Stretching zero-point energy of bromoacetyl chloride

Consider the 6 bonds of bromoacetyl chloride (SMILES O=C(Cl)CBr), with the dihedral Br–C–C–O near 110°, leaving out all other motion: 1 is C–Br (1.958 Å, a = 1.56 Å⁻¹); 2 is C–C (1.514 Å, a = 1.89 Å⁻¹); 3 is C–O (1.185 Å, a = 2.27 Å⁻¹); 4 is C–Cl (1.796 Å, a = 1.76 Å⁻¹); 5 is C–H (1.097 Å, a = 1.94 Å⁻¹); 6 is C–H (1.096 Å, a = 1.93 Å⁻¹). With Δrᵢ a bond's extension and aᵢ its Morse parameter, let xᵢ = aᵢΔrᵢ ∈ ℝ, pᵢ = −i∂/∂xᵢ and yᵢ = 1 − exp(−xᵢ). Wilson's kinetic matrix and B3LYP/def2-SVP force constants, rounded and without couplings under 0.4%, give symmetric matrices g and f. In cm⁻¹, H = p·gp + y·fy, with

p·gp = 3.94p₁² + 10p₂² + 12.7p₃² + 5.84p₄² + 68.2p₅² + 67.5p₆² − 3p₁p₂ − 2.5(p₁p₅ + p₁p₆) − 7p₂p₃ − 3.6p₂p₄ − 3.7p₂p₅ − 3.3p₂p₆ − 5.9p₃p₄ − 3.9p₅p₆,
y·fy = 28500y₁² + 30500y₂² + 73600y₃² + 21800y₄² + 36500y₅² + 37100y₆² + 3500y₁y₂ + 850y₁y₄ + 690y₁y₅ + 470y₁y₆ + 7500y₂y₃ + 4500y₂y₄ + 610y₂y₅ + 360y₂y₆ + 14000y₃y₄.

Bound its lowest eigenvalue E. All claims are about this model, not about experiment.

Bounds, including any figure marked "at least", are rounded outwards (lower ones down, upper ones up); within lower bounds, ε and d·η/2 are rounded up, and the bonds' energies down. The percentages below come from the printed numbers.

Uncoupled, each bond would be a Morse oscillator with energy √(gᵢᵢfᵢᵢ) − gᵢᵢ/4, in all 334.112 + 549.768 + 963.634 + 355.348 + 1560.702 + 1565.607 = 5329.171. Since |2gᵢⱼpᵢpⱼ| ≤ ε(gᵢᵢpᵢ² + gⱼⱼpⱼ²) for ε = |gᵢⱼ|/√(gᵢᵢgⱼⱼ), and likewise for f, paying for the cross terms leaves the shares (0.607, 0.079, 0.346, 0.421, 0.823, 0.83) of the gᵢᵢ and (0.903, 0.756, 0.745, 0.719, 0.979, 0.986) of the fᵢᵢ. So E ≥ 247.49 + 134.76 + 489.76 + 195.69 + 1402.18 + 1417.57 = 3887.45, and with one quantum in bond 2 the next level is at least 4155.81.

Completing a square with any vector field F(x) gives p·gp ≥ div F − F·g⁻¹F. Take F = N(y − η) for a matrix N with diagonal d, so that div F = Σdᵢ(1 − yᵢ), and put η = f⁻¹d/2. What remains is a quadratic form, and

E ≥ tr N − d·η/2 whenever f − Nᵀg⁻¹N ⪰ 0.

For N = diag(215.4, 276.8, 684.7, 214.9, 1469.9, 1477.7) that matrix has the pivots 15500, 19400, 17900, 9540, 2830, 0.403, and E ≥ 4339.4 − 32.02. The choice N = √(gf) makes the matrix vanish. Its trace is half the sum of the harmonic frequencies 579.7, 661.8, 1057.7, 1919.0, 3115.2, 3205.6, which before their rounding is at least 5269.44. It has d = (326.49, 520.29, 946.21, 317.61, 1577.00, 1581.84) and η = (0.00480, 0.00688, 0.00563, 0.00467, 0.0215, 0.0213), whose unrounded values give d·η/2 ≤ 39.75.

From above, take the product of exp(−bᵢ(1 − mᵢ)xᵢ + bᵢyᵢ), with b = (85.05, 55.23, 76.13, 61.1, 23.13, 23.44) and means ⟨y⟩ = m = (0.00491, 0.00733, 0.00567, 0.00551, 0.0215, 0.0213). Its energy is 2644.99 (kinetic) + 2645.46 (variances) + 40.41 (m·fm). Ritz's method multiplies it by polynomials in y. Each distance below is to the best opposite bound, 5229.69 or 5230.01, relative to the anharmonic correction 39.75.

method | bound | distance | time
N diagonal | ≥ 4307.38 | 2320% | 30 ms
N on bonds that meet (24 entries) | ≥ 5215.2 | 37% | 40 ms
N full (36 entries) | ≥ 5229.69 | 0.81% | 20 ms
degree 0 (1 function) | ≤ 5330.9 | 255% | 40 ms
degree 2 (28 functions) | ≤ 5239.8 | 25% | 40 ms
degree 4 (210 functions) | ≤ 5231.1 | 3.5% | 50 ms
degree 6 (924 functions) | ≤ 5230.12 | 1.1% | 80 ms
degree 8 (3003 functions) | ≤ 5230.01 | 0.81% | 200 ms

Temple's inequality cannot start, since 4155.81 is 1070 below the trial energy. So 5229.69 ≤ E ≤ 5230.01 for bromoacetyl chloride, and the uncoupled value is too high by at least 99.

Forcing some entries of N to zero, and maximizing its trace again, shows what the 5 kinds of pair with the largest |NᵢⱼNⱼᵢ| are worth; the loss is the fall in the lower bound. Couplings are relative to the geometric mean of the diagonal, and the correlation of the y's is the Ritz state's.

pairs | bonds | in g | in f | correlation | loss
(2,3) | C–C, C–O | −0.311 | 0.079 | −0.184 | 180
(2,4) | C–C, C–Cl | −0.236 | 0.087 | −0.182 | 110
(3,4) | C–O, C–Cl | −0.343 | 0.175 | −0.236 | 130
(1,2) | C–Br, C–C | −0.239 | 0.059 | −0.155 | 76
(2,5) | C–C, C–H | −0.071 | 0.009 | −0.036 | 31

For other masses, recalculate the full N, and the Ritz value at degree 8 with b and m adapted to the new g. A deuteron on bond 5 makes g₅₅ = 36.75 and 4815.69 ≤ E ≤ 4816.01. A deuteron on bond 6 makes g₆₆ = 36.37 and 4814.57 ≤ E ≤ 4814.90. In this model deuterium therefore prefers bond 6 (C–H), by at least 0.79 cm⁻¹.

Gaps and ratios use the printed bounds unless stated. Intermediate decimals and uncertified values are each rounded from full precision. The final lower bound is that of the full N, kept to eight decimals.